Temple's bound with a proved gap for a 12-site piece of the triangular lattice in the Hubbard model

The sites, with one orbital each, lie on a triangular grid:

   1   2       3
 4       5   6
   7   8   9  10
    11  12

The 18 nearest-neighbour bonds are 1–2, 5–6, 7–8–9–10, 11–12, 1–4, 2–5, 3–6, 4–7, 5–8, 5–9, 6–9, 6–10, 7–11, 8–11, 8–12 and 9–12. The Hamiltonian is H = −t Σ hᵢⱼ + U Σ nᵢ↑nᵢ↓, where hᵢⱼ = Σσ (c†ᵢσ cⱼσ + h.c.) hops along a bond. Here t = 1 and U = 2, so energies are in units of t.

With six electrons and total spin 0, this finite lattice model has 15,730 multiplets, with energies E₀ ≤ E₁ ≤ …. We bound E₀ from both sides, using only products of the Hamiltonian with vectors.

Bounds are rounded outwards: lower ones (including Temple's ρ) down, and upper ones (the mean energies) up. Differences and percentages come from the printed numbers.

Temple's inequality says that a state with mean energy m and variance σ² gives E₀ ≥ m − σ²/(ρ − m), provided that m < ρ ≤ E₁. It follows from ⟨(H − E₀)(H − ρ)⟩ ≥ 0. A Ritz value for E₁ is an upper bound, so it can't serve as ρ. But the repulsion is positive, so no level Eⱼ falls as U grows, and at U = 0 all are known. The one-electron levels are −3.6360, −2.1710, −1.5869, −0.8666, −0.3257, −0.0701, 0.3792, 1.1460, 1.2837, 1.6772, 1.8933 and 2.2768. Listing their occupations from the lowest up, the free singlets begin:

level | occupations | energy
E₀ | 222 | −14.7878
E₁ | 2211 | −14.0675
E₂ | 22101 | −13.5266
E₃ | 2121 | −13.4834
E₄ | 2202 | −13.3472
E₅ | 221001 | −13.2710
E₆ | 21201 | −12.9425

The free E₁ gives ρ = −14.068, but at U = 2 the best trial state has m = −13.467408, which is above it. So start from E₆ ≥ −12.943 and raise U in steps, with the start and the steps planned from the numerical low spectrum up to the final U. Eⱼ ≥ x means that at most j levels lie below x, so finding i of them in a window under x leaves at most j − i below the window, there and at all larger U. Residuals verify each value to 10⁻⁴ (0.6 s in all, without the planning).

U | known | eigenvalues found below that | conclusion
0.4 | E₆ ≥ −12.943 | −12.9561, −13.01392 | E₄ ≥ −13.015
0.55 | E₄ ≥ −13.015 | −13.0348 | E₃ ≥ −13.035
0.7 | E₃ ≥ −13.035 | −13.0630 | E₂ ≥ −13.064
1.4 | E₂ ≥ −13.064 | −13.0925 | E₁ ≥ −13.093

So ρ = −13.093 is valid at U = 2, whereas such a chain from E₄ or E₅ is estimated to end near −13.43 or −13.40. The trial states are Lanczos vectors grown from the free ground singlet, which has Σ⟨nᵢ↑nᵢ↓⟩ = 0.143 + 0.076 + 0.003 + 0.073 + 0.053 + 0.095 + 0.061 + 0.093 + 0.084 + 0.023 + 0.077 + 0.046 = 0.827, and so m ≈ −14.7878 + 2×0.827. The tridiagonal matrix begins with −13.13, −5.59, −3.54, −1.34, −0.49 on its diagonal and 1.47, 2.99, 5.28, 5.90 beside it. Lehmann's bound is Temple's for the vector of the same Krylov space that makes it highest. Widths are shares of the 0.334 that m gains in all.

Lanczos steps | m ≥ E₀ | σ² | ρ − m | Temple | width | Lehmann | width
0 | −13.13348 | 2.17 | 0.04048 | −66.8 | 16068% | −66.8 | 16068%
1 | −13.411 | 0.306 | 0.318 | −14.38 | 290% | −14.27 | 257%
2 | −13.445 | 0.109 | 0.352 | −13.76 | 94% | −13.67 | 67%
3 | −13.457 | 0.0467 | 0.364 | −13.59 | 40% | −13.537 | 24%
4 | −13.4629 | 0.0268 | 0.3699 | −13.536 | 22% | −13.500 | 11%
6 | −13.4664 | 0.00512 | 0.3734 | −13.481 | 4.4% | −13.4734 | 2.1%
8 | −13.46723 | 0.00116 | 0.37423 | −13.4704 | 0.95% | −13.4688 | 0.47%
10 | −13.46738 | 0.000180 | 0.37438 | −13.46787 | 0.15% | −13.46765 | 0.081%
12 | −13.467403 | 0.0000285 | 0.374403 | −13.467480 | 0.023% | −13.467447 | 0.013%
15 | −13.467408 | 0.0000038 | 0.374408 | −13.467419 | 0.0033% | −13.467414 | 0.0018%

Taking E₀ ≈ −13.467408, after two steps the upper bound is off by 0.022 and Temple's by 0.29. The inequality allows the admixed states to sit at ρ, 0.374 above E₀, while their typical excitation energy σ²/(m − E₀) is 0.109/0.022 ≈ 5.0. The numerical E₁ ≈ −12.776 in place of ρ would narrow Temple's last bracket by a factor of 1.85. Temple's last bound is −13.467419, and Lehmann's best gives −13.467414 ≤ E₀ ≤ −13.467408. This singlet is nondegenerate, with the next at least 0.374408 higher.